Temple's inequality for the quantum Fredrickson–Andersen model on an open chain of three sites

The bonds ⟨ij⟩ are 1–2, 2–3. Each site is 0 or 1 (excited, at energy δ), and at least one is excited. A site flips with amplitude −g times its number of excited neighbours. Enclose the lowest eigenvalue E₀ for
  (a) g = 3; δ = 2
  (b) g = 1; δ = 2

Bounds on energies and overlaps are rounded outwards (lower ones down, upper ones up). Percentages come from the rounded numbers as printed.

(a) No off-diagonal element is positive, so by Perron–Frobenius some ground state is nonnegative and has every symmetry. Up to the site permutation (1 3), the amplitudes (with their weights) are ψ₁ on 100 (2), ψ₂ on 010 (1), ψ₃ on 110 (2), ψ₄ on 101 (1), ψ₅ on 111 (1). The weight w counts the configurations that share an amplitude. H is symmetric for the squared norm Σ wψ², and ⟨H⟩ = Σ wψ(Hψ)/Σ wψ². On the amplitudes, H acts as
  (Hψ)₁ = 2ψ₁ − 3ψ₃
  (Hψ)₂ = 2ψ₂ − 6ψ₃
  (Hψ)₃ = −3ψ₁ − 3ψ₂ + 4ψ₃ − 3ψ₅
  (Hψ)₄ = 4ψ₄ − 6ψ₅
  (Hψ)₅ = −6ψ₃ − 6ψ₄ + 6ψ₅

Delete row and column 3. What is left maps (1, 1, 5, 4) to (2, 2, −4, −6), so none of its levels is below the smallest entry-by-entry ratio of the second vector to the first (Barta). By interlacing, the second level of these equations is at least β = −3/2. Then ⟨(H − E₀)(H − β)⟩ ≥ 0 gives E₀ ≥ ⟨H⟩ − σ²/(β − ⟨H⟩), for a state of variance σ² with ⟨H⟩ < β (Temple), while E₀ ≤ ⟨H⟩.

ψ = (2, 4, 4, 3, 4) has Hψ = (−8, −16, −14, −12, −18), and
  ⟨ψ|ψ⟩ = 8 + 16 + 32 + 9 + 16 = 81
  ⟨ψ|Hψ⟩ = −32 − 64 − 112 − 36 − 72 = −316
  ⟨Hψ|Hψ⟩ = 128 + 256 + 392 + 144 + 324 = 1244
So ⟨H⟩ = −316/81 ≤ −3.9012 and σ² = 1244/81 − (316/81)² ≈ 0.1384. In terms of the three sums, Temple's bound is (β⟨ψ|Hψ⟩ − ⟨Hψ|Hψ⟩)/(β⟨ψ|ψ⟩ − ⟨ψ|Hψ⟩), so E₀ ≥ [−(3/2)·(−316) − 1244]/[−(3/2)·81 + 316] = −1540/389 ≥ −3.9589.

ψ = (7, 14, 14, 12, 16) has Hψ = (−28, −56, −55, −48, −60), and
  ⟨ψ|ψ⟩ = 98 + 196 + 392 + 144 + 256 = 1086
  ⟨ψ|Hψ⟩ = −392 − 784 − 1540 − 576 − 960 = −4252
  ⟨Hψ|Hψ⟩ = 1568 + 3136 + 6050 + 2304 + 3600 = 16658
So ⟨H⟩ = −4252/1086 = −2126/543 ≤ −3.9152 and σ² = 16658/1086 − (4252/1086)² ≈ 0.0094. Then E₀ ≥ [−(3/2)·(−4252) − 16658]/[−(3/2)·1086 + 4252] ≥ −3.9192. This state's squared overlap with the ground state is at least (β − ⟨H⟩)/(β − E₀) (Eckart), and so by the lower bound at least 0.998.

Hence −3.9192 ≤ E₀ ≤ −3.9152, a gap of 0.068% of the trial energy's depth below the best unsymmetrized configuration (at 2). Numerically (uncertified) E₀ ≈ −3.91634, so the lower bound has 72% of the slack.

(b) Now
  (Hψ)₁ = 2ψ₁ − ψ₃
  (Hψ)₂ = 2ψ₂ − 2ψ₃
  (Hψ)₃ = −ψ₁ − ψ₂ + 4ψ₃ − ψ₅
  (Hψ)₄ = 4ψ₄ − 2ψ₅
  (Hψ)₅ = −2ψ₃ − 2ψ₄ + 6ψ₅

Delete row and column 3. What is left maps (1, 1, 3, 2) to (2, 2, 8, 6), so β = 2.

ψ = (2, 4, 2, 1, 1) has Hψ = (2, 4, 1, 2, 0), and
  ⟨ψ|ψ⟩ = 8 + 16 + 8 + 1 + 1 = 34
  ⟨ψ|Hψ⟩ = 8 + 16 + 4 + 2 = 30
  ⟨Hψ|Hψ⟩ = 8 + 16 + 2 + 4 = 30
So ⟨H⟩ = 30/34 = 15/17 ≤ 0.8824 and σ² = 30/34 − (30/34)² ≈ 0.1038. Then E₀ ≥ [2·30 − 30]/[2·34 − 30] = 15/19 ≥ 0.7894.

ψ = (8, 16, 9, 3, 5) has Hψ = (7, 14, 7, 2, 6), and
  ⟨ψ|ψ⟩ = 128 + 256 + 162 + 9 + 25 = 580
  ⟨ψ|Hψ⟩ = 112 + 224 + 126 + 6 + 30 = 498
  ⟨Hψ|Hψ⟩ = 98 + 196 + 98 + 4 + 36 = 432
So ⟨H⟩ = 498/580 = 249/290 ≤ 0.8587 and σ² = 432/580 − (498/580)² ≈ 0.0076. Then E₀ ≥ [2·498 − 432]/[2·580 − 498] = 282/331 ≥ 0.8519. This state's squared overlap with the ground state is at least 0.994.

Hence 0.8519 ≤ E₀ ≤ 0.8587, a gap of 0.60% of the trial energy's depth below the best unsymmetrized configuration (at 2). Numerically E₀ ≈ 0.85745, so the lower bound has 82% of the slack.